Certified bond orders and spin correlations of [5]dendralene in the Pariser–Parr–Pople model

The molecule is C₁₀H₁₂, with the SMILES C=CC(=C)C(=C)C(=C)C=C. Its 10 carbons, numbered in that order, have one π orbital each, and the nine bonds are 1–2–3–4, 5–6, 7–8, 9–10, 3–5, 5–7 and 7–9. The Hamiltonian is H = −t Σ hᵢⱼ + U Σ nᵢ↑nᵢ↓ + Σ Vᵢⱼ(nᵢ − 1)(nⱼ − 1), where hᵢⱼ = Σσ (c†ᵢσ cⱼσ + h.c.) hops along a bond. Here t = 2.4 eV and U = 11.26 eV. The geometry is idealized as flat, with bonds of 1.4 Å and 120° angles; 1–2–3–5, 2–3–5–7, 3–5–7–9 and 5–7–9–10 are trans. The last sum has each pair of atoms once. At r Å apart, Vᵢⱼ is Ohno's form U/√(1 + (Ur/14.4)²) rounded to 0.01 eV, which at the shortest distances gives 7.59 eV at 1.40 Å, 5.25 eV at 2.425 Å and 4.68 eV at 2.80 Å.

Consider the lowest state of this finite lattice model with 10 π electrons and total spin S = Sᶻ = 0, or the equal mixture if there are several. We bound its expectation values of 11 local operators X, such as h₁₂, n₆↑n₆↓ and S₁·S₂. A bond's order is ⟨hᵢⱼ⟩/2.

Bounds are rounded outwards (lower ones down, upper ones up, after a tiny safety margin that can shift even round values). Ratios and percentages come from the printed numbers.

The Hückel levels are ±5.253, ±3.883, ±2.400, ±1.483 and ±1.096 eV, so 10 free electrons close a shell below a gap of 2.192 eV. Atom by atom, the frontier orbitals are (0.26, 0.12, −0.21, −0.45, 0.24, 0.53, −0.21, −0.45, 0.12, 0.26) at −1.096 eV and (0.26, −0.12, −0.21, 0.45, −0.24, 0.53, −0.21, 0.45, −0.12, 0.26) at 1.096 eV. A Lanczos vector of spin 0 over 63,504 determinants shows that the lowest singlet has ⟨H⟩ ≤ −19.9250 eV, against −18.2075 eV for the best determinant found, a correlation energy of 1.7175 eV. So that singlet's ⟨X⟩ lies between the least and greatest values over all moments that obey its ceiling on ⟨H⟩, make ⟨A†B⟩ a positive semidefinite matrix, and have ⟨A†Z⟩ = 0 for Z = Σnᵢ − 10 and the total Sᶻ and S⁺. They are also invariant under spin rotations, particle–hole conjugation and the symmetry (1↔10, 2↔9, 3↔7, 4↔8). A and B run over 1, cᵢσ, nᵢ, nᵢ↑nᵢ↓, cᵢ↑cᵢ↓ and the spins Sᵢ and the families below, together with adjoints, spin-rotated images and i ↔ j.

level | added | moments | ⟨H⟩ ≥ | room under the ceiling | room/correlation energy | seconds for all X
1 | nᵢ↓cᵢ↑ on the 10 atoms | 152 | −23.0186 | 3.0936 | 180% | 3.0
2 | c†c and cc on all 45 pairs (the D, Q and G conditions); Sᶻᵢcⱼ↑ + S⁻ᵢcⱼ↓ on the 9 bonds | 924 | −20.0684 | 0.1434 | 8.3% | 66
3 | nᵢcⱼ↑ on the 9 bonds; c†ⱼ↓cᵢ↑cᵢ↓ on the 9 bonds; Sᶻᵢcₖ↑ + S⁻ᵢcₖ↓ on the 11 pairs i, k two bonds apart | 1493 | −20.0280 | 0.1030 | 6.0% | 120
4 | stationarity conditions, ⟨[H, A†B]⟩ = 0, true of any eigenstate, for A and B of the form cᵢ↑ or nᵢ↓cᵢ↑ | 1527 | −20.0276 | 0.1026 | 6.0% | 140

Each end of each interval on ⟨X⟩ has its own verified certificate.

X | free electrons | level 1 | level 2 | level 3 | level 4 | symmetry-averaged trial state
h₁₂ | 1.813 | [0.58, 2.01] | [1.54, 1.85] | [1.576, 1.833] | [1.598, 1.816] | 1.731
h₂₃ | 0.825 | [−0.16, 1.70] | [0.51, 0.95] | [0.547, 0.911] | [0.632, 0.828] | 0.715
h₃₄ | 1.650 | [0.39, 1.98] | [1.38, 1.74] | [1.427, 1.716] | [1.456, 1.687] | 1.606
h₃₅ | 0.756 | [−0.18, 1.39] | [0.49, 0.88] | [0.518, 0.848] | [0.592, 0.780] | 0.664
h₅₆ | 1.675 | [−0.25, 2.01] | [1.30, 1.80] | [1.355, 1.769] | [1.398, 1.734] | 1.617
h₁₂ − h₃₅ | 1.057 | [−0.37, 1.96] | [0.78, 1.27] | [0.825, 1.237] | [0.885, 1.170] | 1.067
n₃↑n₃↓ | 0.250 | [0.06, 0.41] | [0.153, 0.228] | [0.162, 0.225] | [0.164, 0.222] | 0.195
n₆↑n₆↓ | 0.250 | [−0.01, 0.48] | [0.090, 0.207] | [0.099, 0.198] | [0.102, 0.197] | 0.150
S₁·S₂ | −0.308 | [−0.70, 0.70] | [−0.505, −0.371] | [−0.494, −0.379] | [−0.487, −0.385] | −0.439
S₂·S₄ | 0.000 | [−0.67, 0.67] | [−0.014, 0.093] | [−0.005, 0.086] | [−0.004, 0.086] | 0.047
S₃·S₅ | −0.054 | [−0.65, 0.65] | [−0.152, −0.012] | [−0.135, −0.023] | [−0.132, −0.025] | −0.069

Level 2 proves that bond 1–2 has a higher order than 3–5, that the interaction lowers ⟨n₆↑n₆↓⟩, that the interaction lowers ⟨S₁·S₂⟩ and that the interaction lowers ⟨n₃↑n₃↓⟩. No level proves that the spins on atoms 2 and 4 are ferromagnetically correlated, as in the trial state. Subtracting level 4's intervals of h₁₂ and h₃₅ would give [0.818, 1.224], 1.42 times as wide as bounding the difference itself. Stationarity narrows the intervals by 1% for S₂·S₄ up to 46% for h₂₃.

A worse trial state raises the ceiling. At level 3 the interval for h₃₅ then grows like this:

ceiling raised by | room | interval | width/√room
0 | 0.1030 | [0.518, 0.848] | 1.0
0.1 | 0.2030 | [0.449, 0.910] | 1.0
0.3 | 0.4030 | [0.350, 0.995] | 1.0
2 | 2.1030 | [−0.088, 1.296] | 0.95

From the first row to the third, the width goes as the room to the power 0.49, near the ½ expected if the least energy at fixed ⟨X⟩ is quadratic in ⟨X⟩.